Bound states of a network with two attractive vertices and three leads

The wires are AB, AD, BC, BD, BE, CF, EH, FG, HI, HJ, IK, JL of length 1. Half-infinite leads start at D, F and J. A continuous ψ has the energy ∫ψ′² + Σαψ(vertex)², with α = −1/2 at C and L; α = 0 at B and D; α = 1 at F and I; α = 2 at E, G and H; α = 3 at A, J and K. Count the levels λ = −κ² below the continuum, and bound them.

Bounds on λ and κ are rounded outwards (lower ones down, upper ones up).

For given vertex values, named after the vertices, the least energy is approached with ψ linear on the wires and nearly constant on the leads:

5A² + 4B² + 3C²/2 + 2D² + 4E² + 3F² + 3G² + 5H² + 3I² + 5J² + 4K² + L²/2 − 2AB − 2AD − 2BC − 2BD − 2BE − 2CF − 2EH − 2FG − 2HI − 2HJ − 2IK − 2JL
= 3(G − F/3)² + (8/3)(F − 3C/8)² + (9/8)(C − 8B/9)² + 4(K − I/4)² + (11/4)(I − 4H/11)² + (1/2)(L − 2J)² + 3(J − H/3)² + (142/33)(H − 33E/142)² + (535/142)(E − 142B/535)² + 5(A − B/5 − D/5)² + (12739/4815)(B − 5778D/12739)² + (79983/63695)D².

No square is negative, so nothing lies below zero.

Cutting every wire at its midpoint lowers all levels, and forcing ψ = 0 at a vertex's neighbours raises the lowest. Either way, each attractive vertex is left at the centre of a star, whose κ solves one equation.

vertex | cut star | pinned star
C | κ[2 tanh(κ/2)] = 1/2, κ ≤ 0.723 | unbound: Σ1/ℓ = 2 ≥ 1/2
L | κ[tanh(κ/2)] = 1/2, κ ≤ 1.044 | unbound: Σ1/ℓ = 1 ≥ 1/2

So the stars only exclude levels below −1.09.

With R the inverse of the zero-energy form's matrix, changing one α by −1/Rᵥᵥ makes that form singular, and a level passes through zero.

vertex | α | Rᵥᵥ | the count becomes
A | 3 | 0.2824 | 1 for α < about −0.541
B | 0 | 0.5418 | 1 for α < about −1.85
C | −1/2 | 1.317 | 1 for α < about −1.26
D | 0 | 0.7964 | 1 for α < about −1.26
E | 2 | 0.3036 | 1 for α < about −1.29
F | 1 | 0.5602 | 1 for α < about −0.785
G | 2 | 0.3956 | 1 for α < about −0.528
H | 2 | 0.2488 | 1 for α < about −2.02
I | 1 | 0.3965 | 1 for α < about −1.52
J | 3 | 0.3610 | 1 for α < about 0.230
K | 3 | 0.2748 | 1 for α < about −0.639
L | −1/2 | 3.444 | 1 for α < about −0.790